Ising model on the hcp lattice, with J₁, J₁′, J₃ and Y

The infinite hcp lattice consists of the integer points (x, y, z) with x − y ≡ 0 mod 3 for even z and x − y ≡ 1 mod 3 for odd z, with metric R² = x² + xy + y² + 2z². Each site has a spin σ = ±1, and H = Σ J σᵢσⱼ + Σ Y σᵢσⱼσₖσₗ, counting each pair once, with couplings labelled by symmetry class. Y acts on every image of the tetrahedron (0,0,0), (1,1,0), (−1,2,0), (1,0,1) (6 per site).

class | R² | example | pairs per site
1 | 3 | (0,0,0) to (1,1,0), Δz = 0 | 3
1′ | 3 | (0,0,0) to (1,0,1), Δz = ±1 | 3
3 | 8 | (0,0,0) to (0,0,2) | 1

Bound the ground-state energy per site, E₀, for (J₁, J₁′, J₃, Y) = (4, −3, 1, 2), (4, 1, −2, 1), (4, 1, 1, −1), (5, −3, −1, −1) and (3, 1, −1, −1).

With spatial averages C = ⟨σᵢσⱼ⟩ and U = ⟨σᵢσⱼσₖσₗ⟩, the energy per site is E = 3J₁C₁ + 3J₁′C₁′ + J₃C₃ + 6YU. An inequality that holds in every state of a small cluster can be averaged over all the cluster's symmetry images. That makes it a linear constraint on these moments in any configuration, periodic or not. Below, a, b, c, … are the values on a cluster's sites, in order, and brackets give the classes of their pairs. Each step adds a constraint that the last optimum violates, and minimizes E again. The steps were picked from a wider search, with the final certificate known.

For (4, −3, 1, 2), E = 12C₁ − 9C₁′ + C₃ + 12U. Term by term, E ≥ −34 at the moments (C₁, C₁′, C₃, U) = (−1, 1, −1, −1).
On the equilateral triangle a (0,0,0), b (1,1,0), c (1,0,1) [ab in class 1; ac, bc in 1′], ⟨(a+b−c)²⟩ = 3 + 2C₁ − 4C₁′ ≥ 1, as the sum is odd, so L₁ = 1 + C₁ − 2C₁′ ≥ 0. It was −2 at the last optimum; now linear programming gives E ≥ −25 at (−1, 0, −1, −1).
On the equilateral triangle a (0,0,0), b (1,1,0), c (−1,2,0) [all pairs in class 1], (a+b+c)² ≥ 1 gives L₂ = 1 + 3C₁ ≥ 0. It was −2; now E ≥ −20 at (−1/3, 1/3, −1, −1).
On (0,0,0), (1,0,1), (0,0,2) [ab, bc in 1′; ac in 3], (a−b+c)² ≥ 1 gives L₃ = 1 − 2C₁′ + C₃ ≥ 0. It was −2/3; now E ≥ −58/3 at (−1/3, 1/3, −1/3, −1).
On the triangular bipyramid a (1,0,−1), b (2,−1,0), c (0,0,0), d (1,1,0), e (1,0,1) [bc, bd, cd in 1; ab, ac, ad, be, ce, de in 1′; ae in 3], ⟨(b+c+d−a−e)²⟩ = 5 + 6C₁ − 12C₁′ + 2C₃ ≥ 1, so L₄ = 2 + 3C₁ − 6C₁′ + C₃ ≥ 0. It was −4/3; now E ≥ −18 at (−1/3, 1/3, 1, −1).
On a (0,0,0), b (1,1,0), c (−1,2,0), d (1,0,1), e (0,2,1), add these lines, whose means follow the arrows:
  de → C₁
  abcd + abce → 2U
Over 2⁵ states the least sum is −1, so L₅ = 1 + C₁ + 2U ≥ 0. It was −4/3; now E ≥ −10 at (−1/3, 1/3, 1, −1/3).
The certificate is E + 10 = (1/2)L₂ + (3/2)L₄ + 6L₅ + (1/2)(1 − C₃), in which no term is negative. From above, a search of periodic cells suggests σ = −1 only where y ≡ 0, 1 mod 4 (8-site cell). Per cell 16 of 24, 8 of 24 and 0 of 8 pairs are antiparallel, which matches the optimum, so E₀ = −10.
Relative to the ordering energy (a uniformly random configuration’s energy minus this one’s), 10, the gap went 240%, 150%, 100%, 93%, 80%, 0, and dropping one constraint reopens it to 10% (L₂), 13% (L₄) or 80% (L₅). For general couplings the multipliers are (2J₁ + J₁′ − 2Y)/2 on L₂, −J₁′/2 on L₄, 3Y on L₅ and (−J₁′ − 2J₃)/2 on (1 − C₃). Varying J₁′ alone, the proof holds for −4 ≤ J₁′ ≤ −2. Above −2 the structure is beaten by σ = +1 only where y + z ≡ 0 mod 3 (6-site cell), with moments (−1/3, 1/9, −1/3, −1/3).

For (4, 1, −2, 1), E = 12C₁ + 3C₁′ − 2C₃ + 6U. With L₁ to L₅, E ≥ −11 at (−1/3, −1, 1, −1/3).
On the sites of L₁, (a+b+c)² ≥ 1 gives L₆ = 1 + C₁ + 2C₁′ ≥ 0. It was −4/3; now E ≥ −9 at (−1/3, −1/3, 1, −1/3).
The certificate is E + 9 = (5/2)L₂ + 3L₅ + (3/2)L₆ + 2(1 − C₃). Take σ = −1 only where x + y ≡ 0 mod 2 (4-site cell, B19 order). Per cell 8 of 12, 8 of 12 and 0 of 4 pairs are antiparallel, which matches the optimum, so E₀ = −9.
Relative to the ordering energy, 9, the gap went 22%, 0, and dropping one constraint reopens it to 56% (L₂), 44% (L₅) or 22% (L₆). The simpler choice of σ = −1 only where z ≡ 1 mod 2 (2-site cell) has moments (1, −1, 1, −1), so the certificate's nonzero term is L₂ = 4, and it lies (5/2)·4 = 10 above the lower bound.

For (4, 1, 1, −1), E = 12C₁ + 3C₁′ + C₃ − 6U. With L₁ to L₆, E ≥ −12 at (−1/3, −1/3, −1, 1).
On the sites of L₃, (a+b+c)² ≥ 1 gives L₇ = 1 + 2C₁′ + C₃ ≥ 0. It was −2/3; now E ≥ −34/3 at (−1/3, −1/3, −1/3, 1).
On the sites of L₄, ⟨(a+b+c+d+e)²⟩ = 5 + 6C₁ + 12C₁′ + 2C₃ ≥ 1, so L₈ = 2 + 3C₁ + 6C₁′ + C₃ ≥ 0. It was −4/3; now E ≥ −11 at (−1/3, 0, −1, 1).
On the tetrahedron a (0,0,0), b (1,1,0), c (−1,2,0), d (1,0,1), add:
  ac + bc → 2C₁
  −(ad + bd) → −2C₁′
  −2abcd → −2U
Over 2⁴ states the least sum is −2, so L₉ = 1 + C₁ − C₁′ − U ≥ 0. It was −1/3; now E ≥ −10 at (−1/3, −1/3, 1, 1).
On the sites of L₅, add:
  de → C₁
  −(abcd + abce) → −2U
Over 2⁵ states the least sum is −1, so L₁₀ = 1 + C₁ − 2U ≥ 0. It was −4/3; now E ≥ −7 at (−1/3, 0, −1, 1/3).
On a (0,0,0), b (1,0,1), c (−1,1,1), d (0,2,1), e (0,0,2), add:
  ae → C₃
  −(abcd + bcde) → −2U
Over 2⁵ states the least sum is −1, so L₁₁ = 1 + C₃ − 2U ≥ 0. It was −2/3; now E ≥ −20/3 at (−1/3, −1/9, −1/3, 1/3).
The certificate is E + 20/3 = (8/3)L₂ + (1/2)L₈ + (5/2)L₁₀ + (1/2)L₁₁. Take σ = −1 only where 2x − z ≡ 0, 1, 2 mod 6 (6-site cell). Per cell 12 of 18, 10 of 18 and 4 of 6 pairs are antiparallel, which matches the optimum, so E₀ = −20/3.
Relative to the ordering energy, 20/3, the gap went 80%, 70%, 65%, 50%, 5.0%, 0, and dropping one constraint reopens it to 65% (L₂), 10% (L₈), 50% (L₁₀) or 5.0% (L₁₁). As C₁′ = −1/9 − (2/9)L₂ + (1/6)L₈ + (1/6)L₁₀ − (1/6)L₁₁, any configuration within ε of E₀ has −1/9 − (1/3)ε ≤ C₁′ ≤ −1/9 + (1/3)ε.

For (5, −3, −1, −1), E = 15C₁ − 9C₁′ − C₃ − 6U. With L₁ to L₁₁, E ≥ −11 at (−1/3, 1/3, 1, 1/3).
The certificate is E + 11 = (9/2)L₁ + (5/2)L₂ + 3L₁₀ + (1 − C₃). Take σ = −1 only where x + y + z ≡ 0 mod 2 (4-site cell). Per cell 8 of 12, 4 of 12 and 0 of 4 pairs are antiparallel, which matches the optimum, so E₀ = −11.
Relative to the ordering energy, 11, dropping one constraint reopens the gap to 45% (L₂). Dropping just L₁ or L₁₀ costs nothing. For general couplings the multipliers are −3J₁′/2 on L₁, (2J₁ + J₁′ + 2Y)/2 on L₂, −3Y on L₁₀ and −J₃ on (1 − C₃). Varying J₃ alone, the proof holds for J₃ ≤ 0.

For (3, 1, −1, −1), E = 9C₁ + 3C₁′ − C₃ − 6U. With L₁ to L₁₁, E ≥ −7 at (−1/3, −1/3, 1, 1/3).
The certificate is E + 7 = (3/2)L₂ + (3/2)L₆ + 3L₁₀ + (1 − C₃). Take σ = −1 only where y + 2z ≡ 0, 1 mod 4 (8-site cell). Per cell 16 of 24, 16 of 24 and 0 of 8 pairs are antiparallel, which matches the optimum, so E₀ = −7.
Relative to the ordering energy, 7, dropping one constraint reopens the gap to 43% (L₂) or 57% (L₁₀). Dropping just L₆ costs nothing. The simpler choice of σ = −1 only where x + y + z ≡ 0 mod 2 (4-site cell) has moments (−1/3, 1/3, 1, 1/3), so the certificate's nonzero term is L₆ = 4/3, and it lies (3/2)·(4/3) = 2 above the lower bound.

The searches whose results were kept took 1 s.